²²Ne in the d5/2–s1/2–d3/2 shell model with a Gaussian force, spin 3

²²Ne is modelled as two protons and four neutrons outside an inert ¹⁶O core, in the finite basis of the orbits 0d5/2, 1s1/2 and 0d3/2 at ε = 0, 0.9 and 5.1 MeV. They interact only through the force v exp(−r₁₂²/(0.6 b)²), for oscillator orbitals of length b, with v = −72, −48, 24 and 120 MeV in triplet-even, singlet-even, triplet-odd and singlet-odd states. Bound E, the lowest of the 798 levels with spin I = 3.

Bounds are rounded outwards (lower ones down, upper ones up). Gaps come from the printed numbers, and each set of other percentages is rounded to sum to 100%, counting any unlisted rest.

Diagonal elements of the interaction V, in MeV:
d5/2–d5/2, J = 0…5: −1.52, −0.50, −0.29, −0.68, −0.13, −1.63
d5/2–s1/2, J = 2, 3: −0.06, −1.43 (T = 0) and −0.50, 0.17 (T = 1)
d5/2–d3/2, J = 1…4: −2.88, −1.36, −0.48, −1.63 (T = 0) and 0.31, −0.03, 0.11, −0.85 (T = 1)
s1/2–s1/2, J = 0, 1: −1.35, −2.02
s1/2–d3/2, J = 1, 2: −1.43, −0.52 (T = 0) and 0.17, −0.28 (T = 1)
d3/2–d3/2, J = 0…3: −0.91, −0.54, −0.16, −1.28
Between J = 0 pairs in d5/2, s1/2, d3/2, V ≈ [−1.52, −0.53, −1.49; −0.53, −1.35, −0.43; −1.49, −0.43, −0.91].

Average over all determinants of protons (d5/2)², neutrons (d5/2)⁴. Pair counts times means of the unrounded V, isospin 0 then 1, are (14/3)·(−1.1536) + (31/3)·(−0.2748) for d5/2–d5/2. With Σε = 0, this centroid, taken without regard to spin, is −8.22.

H is the sum over 15 pairs of V + (ε₁ + ε₂)/5, whose lowest eigenvalues, with their (J, T), are at least −3.828 (1, 0), −2.481 (0, 1), −2.068 (3, 0) and −1.635 (5, 0). So E ≥ 15·(−3.828) ≥ −57.42. By Yang's bound one pair state holds at most 6·20/(2·24) = 5/2 pairs, so filling the multiplets gives E ≥ (15/2)·(−3.828) + (15/2)·(−2.481) ≥ −47.32.

Minimizing ⟨H⟩ over two-body density matrices that obey necessary conditions gives a lower bound. Coupled to good angular momentum, the matrix has 63 entries, with ⟨I²⟩ = 12 (which fixes the spin only on average) and ⟨T²⟩ ≥ 2. D, Q and G require ⟨O†O⟩ ≥ 0 for O = aa, a†a† and a†a, and T1 and T2 require ⟨O†O + OO†⟩ ≥ 0 for a†a†a† and a†a†a, in blocks labelled by the rank and isospin of O. Where a row's optimum clearly violates a block not yet imposed, one is named. The last row gives up isospin averaging, to fix exactly Z = 2 valence protons.
conditions | blocks, largest size | E ≥ | gap | violated eigenvalue | time
D | 10, 5 | −30.82 | 526% | G(1, 0): −1.9 | 30 ms
DQ | 20, 5 | −30.82 | 526% | G(1, 0): −1.9 | 40 ms
DG | 22, 8 | −17.74 | 164% | T2(5/2, 1/2): −0.13 | 60 ms
DQG | 32, 8 | −17.74 | 164% | T2(5/2, 1/2): −0.13 | 70 ms
+T1 | 45, 22 | −17.74 | 164% | T2(5/2, 1/2): −0.13 | 0.1 s
+T2 | 60, 66 | −15.78 | 109% | – | 0.7 s
+sharp Z | 64, 130 | −14.39 | 71% | – | 14 s
From above, diagonalization (2,679 states, 0.4 s) gives −11.83. So −14.39 ≤ E ≤ −11.83 MeV, with the lower bound from the +sharp Z row, whose own certificate isn't printed. Gaps to that upper bound are shares of 3.61 MeV, the trial state's gain below the centroid.

In the trial state, the DQG certificate's squares make up its gap of 5.91 MeV (G 71%, D 29%). Of its 12 G blocks, these matter most. Listed, from unrounded values, are the lowest eigenvalue at the DQ optimum, the MeV lost if the block is dropped, its squares' value in the trial state, and the main transitions in its leading square.
block | eigenvalue | loss | value | transitions
(3, 0) | −0.86 | 1.6 | 1.07 | 68% d3/2→d5/2, 23% d3/2→d3/2, 5% d5/2→d5/2
(1, 0) | −1.91 | 1.5 | 0.34 | 53% d3/2→d5/2, 29% d3/2→d3/2, 11% s1/2→s1/2
(2, 0) | −0.86 | 1.1 | 0.63 | 63% d3/2→s1/2, 21% s1/2→d5/2, 8% d5/2→s1/2
(1, 1) | −0.51 | 0.81 | 1.59 | 54% d3/2→d5/2, 15% d5/2→d5/2, 14% s1/2→s1/2
(2, 1) | −0.09 | 0.40 | 0.54 | 32% d3/2→s1/2, 25% d3/2→d5/2, 17% d3/2→d3/2

The orbits' occupations (uncertified), and the number of pairs in the fullest J = 0 isotriplet:
optimum | d5/2 | s1/2 | d3/2 | pairs
DQ | 3.54 | 1.91 | 0.55 | 10.00
DQG | 4.10 | 1.28 | 0.62 | 1.10
+T1 | 4.10 | 1.28 | 0.62 | 1.10
+T2 | 4.52 | 1.01 | 0.46 | 1.42
diagonalization | 4.29 | 1.42 | 0.29 | 1.17

The lowest level of each of these spins, with the same H, has these two lower bounds and upper bound:
I | DQG | +T2, proton number fixed exactly | E ≤
0 | −18.17 | −14.99 | −14.53
1 | −18.16 | −14.90 | −11.67
2 | −18.01 | −14.70 | −13.45
3 | −17.74 | −14.39 | −11.83
4 | −17.36 | −13.95 | −12.59
5 | −16.87 | −13.35 | −11.05
6 | −16.23 | −12.56 | −11.24
These figures can't order I = 1 or 2 against I = 0. Above the I = 0 level, I = 4 lies at 0.58 to 2.40, I = 3 lies at 0.14 to 3.16 and I = 6 lies at 1.97 to 3.75 MeV, and I = 5 lies above it too. A mixture of the I = 0 and 6 trial states has the same ⟨I²⟩ as I = 3 and an energy of at most −13.59, so no further positivity condition could lift that spin's bound above that energy.